A one-dimensional cluster A₂B₂C with contact forces

The real line holds two bosons A of mass 1, two bosons B of mass 2 and one particle C of mass 4. H = Σpᵢ²/2mᵢ + Σgᵢⱼδ(xᵢ − xⱼ) over ten pairs (ħ = 1), where g(AA) = −4, g(AB) = −1, g(AC) = −1, g(BB) = −1 and g(BC) = −1. Is A₂B₂C stable, and where is the bottom E of its spectrum?

Decimal bounds, including those on the margin of stability, are rounded outwards (lower ones down, upper ones up). Percentages come from the printed bounds.

A pair of reduced mass μ has the cusp exp(−κ|x|), with κ = −μg: κ(AA) = 4 × 1/2 = 2, κ(AB) = 1 × 2/3 = 2/3, κ(AC) = 1 × 4/5 = 4/5, κ(BB) = 1 × 1 = 1 and κ(BC) = 1 × 4/3 = 4/3. So A₂ is bound at −½ × 2 × 4 = −4, AB is bound at −½ × 2/3 × 1 = −1/3, AC is bound at −½ × 4/5 × 1 = −2/5, B₂ is bound at −½ × 1 × 1 = −1/2 and BC is bound at −½ × 4/3 × 1 = −2/3.

Hall–Post: the internal kinetic energy is the sum of the pairs' relative ones with weights (mᵢ + mⱼ)/10, and each weight divides that pair's energy. That gives E ≥ −4/(1/5) − 4 × (1/3)/(3/10) − 2 × (2/5)/(1/2) − (1/2)/(2/5) − 2 × (2/3)/(3/5) = −1771/60 ≥ −29.5167.

Barta: E is at least the least Hψ/ψ of any positive ψ. The product ψ of the ten cusps cancels every δ, and decays in each gap at the rate a = Σκ of the pairs spanning it. With vᵢ = −∂ᵢ ln ψ/mᵢ, the 16 orderings up to reflection have
ordering | a | v | Hψ/ψ = −Σ½mv² | probability
AABBC | 62/15, 64/15, 79/15, 64/15 | −62/15, −2/15, −1/2, 1/2, 16/15 | −1699/150 | 0.0890
AABCB | 62/15, 64/15, 79/15, 11/3 | −62/15, −2/15, −1/2, 2/5, 11/6 | −5617/450 | 0.1036
AACBB | 62/15, 64/15, 16/3, 11/3 | −62/15, −2/15, −4/15, 5/6, 11/6 | −5737/450 | 0.1023
ABABC | 62/15, 97/15, 79/15, 64/15 | −62/15, −7/6, 6/5, 1/2, 16/15 | −5917/450 | 0.0587
ABACB | 62/15, 97/15, 79/15, 11/3 | −62/15, −7/6, 6/5, 2/5, 11/6 | −6437/450 | 0.0683
ABBAC | 62/15, 97/15, 34/5, 64/15 | −62/15, −7/6, −1/6, 38/15, 16/15 | −6937/450 | 0.0455
ABBCA | 62/15, 97/15, 34/5, 62/15 | −62/15, −7/6, −1/6, 2/3, 62/15 | −8713/450 | 0.0470
ABCAB | 62/15, 97/15, 97/15, 11/3 | −62/15, −7/6, 0, 14/5, 11/6 | −7733/450 | 0.0557
ABCBA | 62/15, 97/15, 97/15, 62/15 | −62/15, −7/6, 0, 7/6, 62/15 | −2971/150 | 0.0247
ACABB | 62/15, 34/5, 16/3, 11/3 | −62/15, −2/3, 22/15, 5/6, 11/6 | −6553/450 | 0.0642
ACBAB | 62/15, 34/5, 97/15, 11/3 | −62/15, −2/3, 1/6, 14/5, 11/6 | −837/50 | 0.0529
BAABC | 11/3, 97/15, 79/15, 64/15 | −11/6, −14/5, 6/5, 1/2, 16/15 | −1579/150 | 0.0662
BAACB | 11/3, 97/15, 79/15, 11/3 | −11/6, −14/5, 6/5, 2/5, 11/6 | −5257/450 | 0.0770
BABAC | 11/3, 97/15, 34/5, 64/15 | −11/6, −14/5, −1/6, 38/15, 16/15 | −1919/150 | 0.0513
BACAB | 11/3, 97/15, 97/15, 11/3 | −11/6, −14/5, 0, 14/5, 11/6 | −6553/450 | 0.0314
BBAAC | 11/3, 16/3, 34/5, 64/15 | −11/6, −5/6, −22/15, 38/15, 16/15 | −4777/450 | 0.0622
The least value, in ABCBA, proves E ≥ −2971/150 ≥ −19.8067. The probabilities go as 1/Πa, halved for ABCBA and BACAB with no separate mirror image, and averaging with their unrounded values gives E ≤ −13.6023.

The v need not be a gradient. Squaring ∂ᵢ + mᵢvᵢ proves E ≥ −max Σ½mv² whenever the separation speeds of two neighbours, before and after their exchange, add up to at least −2g: 8 for AA, 2 for AB, 2 for AC, 2 for BB and 2 for BC. The optimum rounds to this, with v reversed and negated in mirror images.
ordering | v | Σ½mv²
AABBC | −4.52, −0.52, −0.48, 0.52, 1.23 | 13.877
AABCB | −4.43, −0.43, −0.4, 0.52, 1.81 | 13.8818
AACBB | −4.34, −0.34, −0.2, 0.88, 1.88 | 13.8644
ABABC | −4.11, −1.32, 0.64, 0.55, 1.25 | 13.82075
ABACB | −4.02, −1.25, 0.72, 0.53, 1.83 | 13.8126
ABBAC | −3.84, −1.26, −0.26, 1.83, 1.26 | 13.87765
ABBCA | −3.47, −1.17, −0.17, 0.72, 3.29 | 13.8671
ABCAB | −3.64, −1.13, −0.02, 2.17, 1.91 | 13.90505
ABCBA | −3.37, −1.11, 0, 1.11, 3.37 | 13.8211
ACABB | −3.81, −0.78, 1.08, 0.96, 1.96 | 13.82125
ACBAB | −3.55, −0.74, 0.15, 2.27, 1.97 | 13.8763
BAABC | −2.23, −3.02, 0.98, 0.62, 1.31 | 13.8299
BAACB | −2.16, −2.93, 1.07, 0.6, 1.91 | 13.8986
BABAC | −2.11, −2.69, −0.24, 2.12, 1.31 | 13.80715
BACAB | −1.96, −2.47, 0, 2.47, 1.96 | 13.7841
BBAAC | −2.12, −1.12, −1.57, 2.43, 1.4 | 13.8537
In AACBB, for instance, AA has 2 × 4 = 8, AC has 0.14 + 1.86 = 2 with ACABB, CB has 1.08 + 0.92 = 2 with AABCB and BB has 2 × 1 = 2. Hence E ≥ −13.90505.

For an upper bound, let the rate in a gap depend freely on the two groups that it separates: a = 4 for A–AB₂C, 3.9 for B–A₂BC, 4.8 for C–A₂B₂, 4.5 for A₂–B₂C, 6.5 for AB–ABC, 7 for AC–AB₂, 5.7 for B₂–A₂C and 5.7 for BC–A₂B.
ordering | probability | v | Σ½mv² | contacts Σga
AABBC | 0.0830 | −4, −0.5, −0.6, 0.45, 1.2 | 11.57 | −16 − 4.5 − 5.7 − 4.8 = −31
AABCB | 0.1022 | −4, −0.5, −0.6, 0.45, 1.95 | 12.69 | −16 − 4.5 − 5.7 − 3.9 = −30.1
AACBB | 0.1022 | −4, −0.5, −0.3, 0.9, 1.95 | 12.92 | −16 − 4.5 − 5.7 − 3.9 = −30.1
ABABC | 0.0575 | −4, −1.25, 0.8, 0.45, 1.2 | 12.97 | −4 − 6.5 − 5.7 − 4.8 = −21
ABACB | 0.0707 | −4, −1.25, 0.8, 0.45, 1.95 | 14.09 | −4 − 6.5 − 5.7 − 3.9 = −20.1
ABBAC | 0.0468 | −4, −1.25, −0.25, 2.2, 1.2 | 14.93 | −4 − 6.5 − 7 − 4.8 = −22.3
ABBCA | 0.0562 | −4, −1.25, −0.25, 0.75, 4 | 18.75 | −4 − 6.5 − 7 − 4 = −21.5
ABCAB | 0.0620 | −4, −1.25, 0, 2.6, 1.95 | 16.75 | −4 − 6.5 − 6.5 − 3.9 = −20.9
ABCBA | 0.0302 | −4, −1.25, 0, 1.25, 4 | 19.13 | −4 − 6.5 − 6.5 − 4 = −21
ACABB | 0.0657 | −4, −0.75, 1.3, 0.9, 1.95 | 14.58 | −4 − 7 − 5.7 − 3.9 = −20.6
ACBAB | 0.0576 | −4, −0.75, 0.25, 2.6, 1.95 | 16.37 | −4 − 7 − 6.5 − 3.9 = −21.4
BAABC | 0.0589 | −1.95, −2.6, 0.8, 0.45, 1.2 | 10.59 | −3.9 − 26 − 5.7 − 4.8 = −40.4
BAACB | 0.0725 | −1.95, −2.6, 0.8, 0.45, 1.95 | 11.71 | −3.9 − 26 − 5.7 − 3.9 = −39.5
BABAC | 0.0480 | −1.95, −2.6, −0.25, 2.2, 1.2 | 12.55 | −3.9 − 6.5 − 7 − 4.8 = −22.2
BACAB | 0.0318 | −1.95, −2.6, 0, 2.6, 1.95 | 14.37 | −3.9 − 6.5 − 6.5 − 3.9 = −20.8
BBAAC | 0.0547 | −1.95, −0.9, −1.3, 2.2, 1.2 | 10.76 | −3.9 − 5.7 − 28 − 4.8 = −42.4
The unrounded entries give E ≤ −13.7053, and sums of 3, 8 and 24 such functions, with identical particles told apart and then symmetrized, give −13.7326, −13.7641 and −13.7753 (3.0 s).

Against E ≤ −13.7753, relative gaps are 114% for Hall–Post, 44% for Barta and 0.58% for the unrounded v, whose bound is −13.8557 (40 ms). Uncertified, the optimum's multipliers (and the trial state) give probability 0.101 (0.100) to AACBB, 0.098 (0.098) to AABCB and 0.072 (0.076) to AABBC, the trial state's three likeliest orderings, while ⟨δ⟩ is 2.43 (2.41) for AA, 1.83 (1.81) for AB, 2.04 (2.02) for AC, 2.00 (2.01) for BB and 2.30 (2.32) for BC.

The same bound on the fragments gives thresholds of at least −8.8292 for B + A₂BC, at least −8.1766 for C + A₂B₂, at least −6.4445 for A₂ + B₂C, at least −6.2232 for B₂ + A₂C, at least −6.0703 for BC + A₂B, at least −4.7961 for A + AB₂C, at least −2.1852 for AB + ABC and at least −1.9496 for AC + AB₂. So A₂B₂C is stable, by at least 4.9461, or about 36% of |E|.